Effective mass along ∇x from the ground state's density, in a tetragonal lattice with space group P42₁2

In the infinite continuum, H = −∇² + (∇²√ρ)/√ρ has ground state √ρ, where

ρ = 1 − 0.4 C₁ − 0.3 C₂ − 0.3 C₃
C₁ = cos z
C₂ = cos x sin z − cos y sin z
C₃ = sin 2x sin y + sin x sin 2y

The coordinates are the phases of the reciprocal basis vectors, in which ∇² = ∂x² + ∂y² + 1.5∂z². For small k along ∇x the lowest band is φ|k|². Bound φ = m/m*, which is also a mean-field condensate's superfluid fraction at this density.

Bounds are rounded outwards (lower ones down, upper ones up). Percentages come from the printed numbers.

For periodic u, the state √ρ exp(iκ(x + u)) has energy κ²J, where J = ⟨ρ|∇(x + u)|²⟩ is a mean over the cell. The best u is exact to order κ², so φ = min J. Subdividing the cell proves 0.13 ≤ ρ ≤ 1.87, so φ ≥ 0.13. By Cauchy–Schwarz, any conserved current also gives a lower bound. A uniform one gives φ ≥ 1/⟨1/ρ⟩ ≥ 0.78, and straight streamlines (Leggett) the mean of each line's harmonic mean, φ ≥ 0.91. At fixed x, ρ averages to 1, so no u(x) improves on φ ≤ 1.

Any u has a residual r = ∇·ρ∇(x + u), and correcting it would lower J by exactly ⟨r (−∇·ρ∇)⁻¹ r⟩. Replacing ρ there by its extremes puts the minimum between J − R/0.13 and J − R/1.87, where R = ⟨r (−∇²)⁻¹ r⟩. These 21 waves are needed, with −∇²f = tf:

wave | t | mean square
f₁ = sin x sin z | 2.5 | 1/4
f₂ = cos 2x sin y | 5 | 1/4
f₃ = cos x sin 2y | 5 | 1/4
f₄ = sin x cos y | 2 | 1/4
f₅ = cos x sin y sin z | 3.5 | 1/8
f₆ = sin 2x | 4 | 1/2
f₇ = sin 2y sin z | 5.5 | 1/4
f₈ = cos 2x sin y cos z | 6.5 | 1/8
f₉ = cos x sin 2y cos z | 6.5 | 1/8
f₁₀ = sin x sin 2z | 7 | 1/4
f₁₁ = sin x cos y cos 2z | 8 | 1/8
f₁₂ = cos 2x sin 2y sin z | 9.5 | 1/8
f₁₃ = sin 3x cos y | 10 | 1/4
f₁₄ = sin 2x cos 2z | 10 | 1/4
f₁₅ = sin x cos 3y | 10 | 1/4
f₁₆ = cos 3x sin y sin z | 11.5 | 1/8
f₁₇ = cos x sin 3y sin z | 11.5 | 1/8
f₁₈ = sin 4x | 16 | 1/2
f₁₉ = sin 3x cos 3y | 18 | 1/4
f₂₀ = sin 4x cos 2y | 20 | 1/4
f₂₁ = sin 2x cos 4y | 20 | 1/4

∇x·∇C₁ = 0, ∇x·∇C₂ = −f₁ and ∇x·∇C₃ = 2 f₂ + f₃. So u = 0 has r = 0.3 f₁ − 0.6 f₂ − 0.3 f₃ and R = 0.3²×(1/4)/2.5 + 0.6²×(1/4)/5 + 0.3²×(1/4)/5 ≈ 0.03150, giving 0.757 ≤ φ ≤ 0.984, which gains nothing from below. Next vary u in f₁, f₂ and f₃.

−∇·(C₁∇f₁) = 2 f₁₀
−∇·(C₂∇f₁) = −(1/2) f₄ + (1/2) f₆ + 2 f₁₁ − (5/4) f₁₄
−∇·(C₃∇f₁) = (1/4) f₅ + (3/4) f₇ − (7/4) f₁₂ − (9/4) f₁₆
−∇·(C₁∇f₂) = 5 f₈
−∇·(C₂∇f₂) = (3/2) f₅ − 3 f₁₂ + (7/2) f₁₆
−∇·(C₃∇f₂) = −(1/4) f₄ + (5/4) f₁₃ + (5/4) f₁₅ + 2 f₁₈ − (9/4) f₁₉ − (5/2) f₂₀
−∇·(C₁∇f₃) = 5 f₉
−∇·(C₂∇f₃) = −(3/2) f₅ + 2 f₇ + 3 f₁₂ − (7/2) f₁₇
−∇·(C₃∇f₃) = (1/4) f₄ + (1/2) f₆ + (5/4) f₁₃ − (5/4) f₁₅ − (9/4) f₁₉ − (5/2) f₂₁

With coefficients c₁, c₂ and c₃, J = 1 − 0.15 c₁ + 0.3 c₂ + 0.15 c₃ + 0.625 c₁² + 1.25 c₂² + 1.25 c₃². Near its minimum, u = 0.12 f₁ − 0.12 f₂ − 0.06 f₃ has J ≈ 0.9685 and
r = −0.0135 f₄ − 0.018 f₅ + 0.009 f₆ − 0.009 f₇ − 0.24 f₈ − 0.12 f₉ + 0.096 f₁₀ + 0.072 f₁₁ − 0.009 f₁₂ − 0.0675 f₁₃ − 0.045 f₁₄ − 0.0225 f₁₅ − 0.207 f₁₆ + 0.063 f₁₇ − 0.072 f₁₈ + 0.1215 f₁₉ + 0.09 f₂₀ + 0.045 f₂₁.
Then R ≈ 0.00302 (its largest parts being 37% from f₈, 15% from f₁₆ and 11% from f₁₀), so 0.945 ≤ φ ≤ 0.967. The best u has the symmetry of ∇x·∇ρ, and all such waves up to a cutoff give:

symmetrized waves in u | J ≤ | φ ≥ | φ ≤ | width/(1 − φ) | time
9 with t ≤ 5 | 0.969 | 0.945 | 0.967 | 62% | 1 ms
20 with t ≤ 8 | 0.967 | 0.955 | 0.966 | 31% | 15 ms
47 with t ≤ 14.5 | 0.9657 | 0.9596 | 0.9653 | 16% | 4 ms
104 with t ≤ 25 | 0.96466 | 0.96380 | 0.96460 | 2.3% | 21 ms
230 with t ≤ 41.5 | 0.96451 | 0.96433 | 0.96450 | 0.48% | 35 ms
420 with t ≤ 63 | 0.964475 | 0.964442 | 0.964473 | 0.087% | 83 ms

So 1.036835 ≤ m*/m ≤ 1.036869. The table's percentages take 1 − φ as 0.035527. Second order in ρ − 1 gives 1 − 0.03150, which is provably too high, by about 11% of 1 − φ. Along ∇z, φ lies in [0.8816, 0.8817], so that direction is heavier.

Changing the modulation gives:

ρ | second order | certified φ
1 − 0.2 C₁ − 0.15 C₂ − 0.15 C₃ | 0.9921 | [0.9919, 0.9920]
1 − 0.3 C₂ − 0.3 C₃ | 0.9685 | [0.9670, 0.9671]
1 − 0.4 C₁ − 0.3 C₃ | 0.9775 | [0.9748, 0.9749]
1 − 0.4 C₁ − 0.3 C₂ | 0.9910 | [0.9903, 0.9904]